A ground-state bootstrap for a spin-½ chain with XYY, YYX, ZXZ, XZ and ZX terms

Each site n ∈ ℤ has a spin ½, with Pauli matrices Xₙ, Yₙ, Zₙ, and

H = Σₙ [−XₙYₙ₊₁Yₙ₊₂ − YₙYₙ₊₁Xₙ₊₂ + 1.5 ZₙXₙ₊₁Zₙ₊₂ + 2 (XₙZₙ₊₁ + ZₙXₙ₊₁)].

Without a trial state, bound ⟨XₙZₙ₊₂⟩ and the energy per site, e, in every translation-invariant ground state.

Bounds are rounded outwards (lower ones down, upper ones up). Widths and percentages come from the printed bounds.

A ground state is stationary and no local operator A can lower its energy, so ⟨[H, A]⟩ = 0 and ⟨A†[H, A]⟩ ≥ 0. Here

[H, Xₙ] = 2i(2Xₙ₋₁Yₙ + 2YₙXₙ₊₁ + Xₙ₋₂Yₙ₋₁Zₙ + 1.5Zₙ₋₂Xₙ₋₁Yₙ + Xₙ₋₁ZₙYₙ₊₁ + Yₙ₋₁ZₙXₙ₊₁ + 1.5YₙXₙ₊₁Zₙ₊₂ + ZₙYₙ₊₁Xₙ₊₂),
[H, Yₙ] = 2i(−2Xₙ₋₁Xₙ + 2Zₙ₋₁Zₙ − 2XₙXₙ₊₁ + 2ZₙZₙ₊₁ − Yₙ₋₂Yₙ₋₁Zₙ − 1.5Zₙ₋₂Xₙ₋₁Xₙ + 1.5Zₙ₋₁ZₙZₙ₊₁ − 1.5XₙXₙ₊₁Zₙ₊₂ − ZₙYₙ₊₁Yₙ₊₂),
[H, Zₙ] = 2i(−2Zₙ₋₁Yₙ − 2YₙZₙ₊₁ − Xₙ₋₂Yₙ₋₁Xₙ + Yₙ₋₂Yₙ₋₁Yₙ − Xₙ₋₁XₙYₙ₊₁ − Yₙ₋₁XₙXₙ₊₁ − 1.5Zₙ₋₁YₙZₙ₊₁ − XₙYₙ₊₁Xₙ₊₂ + YₙYₙ₊₁Yₙ₊₂).

A semidefinite program over locally translation-invariant density matrices on four spins gives only ⟨XₙZₙ₊₂⟩ ≥ −1. Each line adds one equation, or the real part of one inequality, rescaled and with its strings translated to the origin. It was picked for its gain and brevity, from up to 12 violated ones tried at that step. Its value at the previous optimum and the program's new bound follow. Any last steps that gained almost nothing are left out.
- A = Y₁ − Y₂ − 2iX₁Z₂: ⟨20X₁Z₂ + 4Z₁X₂ − 16X₁Z₃ − 14X₁Y₂Y₃ − 3X₁Z₂Z₃ + 4Y₁X₂Y₃ − 6Y₁Y₂X₃ + 15Z₁X₂Z₃ − 3Z₁Z₂X₃ − 6Z₁X₂Z₄ + 4X₁Y₃Y₄⟩ ≤ 0 (was 16.00), and now ⟨XₙZₙ₊₂⟩ ≥ −0.777.

Starting afresh from ⟨XₙZₙ₊₂⟩ ≤ 1:
- A = Y₁ − Y₂ + 2iX₁Z₂: ⟨20X₁Z₂ + 4Z₁X₂ + 16X₁Z₃ − 14X₁Y₂Y₃ − 3X₁Z₂Z₃ − 4Y₁X₂Y₃ − 6Y₁Y₂X₃ + 15Z₁X₂Z₃ − 3Z₁Z₂X₃ + 6Z₁X₂Z₄ − 4X₁Y₃Y₄⟩ ≤ 0 (was 16.00), and now ⟨XₙZₙ₊₂⟩ ≤ 0.779.
- A = Z₁Y₂: ⟨4Z₁ − 2X₁X₂ + 3Z₁Z₂ − 2X₁X₃ + 2Y₁Y₃ − 4Z₁X₂X₃ − 4Z₁Y₂Y₃ + 4Z₁Z₂Z₃ − 2X₁Y₂X₃Y₄ + 2Y₁Y₂Y₃Y₄ − 3Z₁X₂X₃Z₄ − 2Z₁Z₂Y₃Y₄⟩ = 0 (was −1.69), and now ⟨XₙZₙ₊₂⟩ ≤ 0.772.
- A = Y₁X₂: ⟨4X₁ − 2Z₁X₂ + X₁Z₃ + 4X₁X₂X₃ − 4Y₁Y₂X₃ − 4Z₁Z₂X₃ − 3Y₁Y₂X₃Z₄ + 2Y₁Y₂Z₃X₄ − 2Y₁Z₂Y₃X₄ + 3Z₁X₂X₃X₄⟩ = 0 (was −1.25), and now ⟨XₙZₙ₊₂⟩ ≤ 0.769.
- A = Y₁Z₂: ⟨4Z₁ − 2X₁X₂ + 3Z₁Z₂ − 2X₁X₃ + 2Y₁Y₃ − 4X₁X₂Z₃ − 4Y₁Y₂Z₃ + 4Z₁Z₂Z₃ − 2Y₁X₂Y₃X₄ + 2Y₁Y₂Y₃Y₄ − 2Y₁Y₂Z₃Z₄ − 3Z₁X₂X₃Z₄⟩ = 0 (was −0.90), and now ⟨XₙZₙ₊₂⟩ ≤ 0.765.

Starting afresh from e ≤ 3.676:
- A = Y₂ − 2iZ₁Z₂: ⟨12Z₁ + 40X₁Z₂ + 16Y₁Y₂ + 40Z₁X₂ + 16Z₁Z₃ − 18X₁Y₂Y₃ − 18Y₁Y₂X₃ + 33Z₁X₂Z₃ + 12Z₁Y₂Y₃ − 8Z₁Y₃Y₄⟩ ≤ −16 (was 93.51), and now e ≤ 0.286.
- A = 2X₂ − iX₁Y₂: ⟨12Z₁ + 28X₁Z₂ + 20Z₁X₂ + 16X₁X₃ − 22X₁Y₂Y₃ − 8X₁Z₂X₃ − 18Y₁Y₂X₃ − 8Z₁X₂X₃ + 33Z₁X₂Z₃ + 12X₁X₃Z₄⟩ ≤ −16 (was 8.86), and now e ≤ 0.161.
- A = X₁Z₂ − 2Y₁Y₂: ⟨40X₁Z₂ + 32Z₁X₂ − 16X₁X₃ − 16Z₁Z₃ − 22X₁Y₂Y₃ − 18Y₁Y₂X₃ − 8Y₁Z₂Y₃ + 27Z₁X₂Z₃ − 12Z₁X₂X₄ + 8Z₁Y₃Y₄⟩ ≤ 0 (was 19.60), and now e ≤ −0.013.

The state may be averaged over complex conjugation and over the Pauli strings that commute with H, which settles many equations. With the remaining ones that fit the window (for single strings A within it), and the inequalities of all A on k adjacent spins, the bounds are as follows. Widths are those of e, relative to the estimate |e| ≈ 3.43135 from the trial state below.

spins | k | equations | ⟨XₙZₙ₊₂⟩ | e | width / |e| | time
3 | 1 | 1 | −1 to 1 | −4.358 to 0.434 | 140% | 0.04 s
4 | 2 | 5 | −0.576 to 0.562 | −3.676 to −1.021 | 77% | 0.1 s
5 | 3 | 22 | −0.311 to 0.248 | −3.649 to −2.348 | 38% | 2 s
6 | 3 | 92 | −0.234 to 0.208 | −3.488 to −2.544 | 28% | 25 s

A matrix-product state of bond dimension 32 has ⟨XₙZₙ₊₂⟩ = −0.1363 and proves e ≤ −3.43135. On five spins:

conditions | ⟨XₙZₙ₊₂⟩
equations only | −0.679 to 0.679
equations, k = 1 | −0.678 to 0.677
equations, k = 2 | −0.426 to 0.417
equations, k = 3 | −0.311 to 0.248
e ≤ −3.43135 only | −0.339 to 0.120
equations, k = 3, e ≤ −3.43135 | −0.237 to 0.018

On five spins positivity alone gives e ≥ −3.649, and commutators add nothing to these digits. Without a trial state, the best bounds are −0.234 ≤ ⟨XₙZₙ₊₂⟩ ≤ 0.208 and −3.488 ≤ e ≤ −2.544. They come from the first table's row for six spins. The programs' certificates are not printed.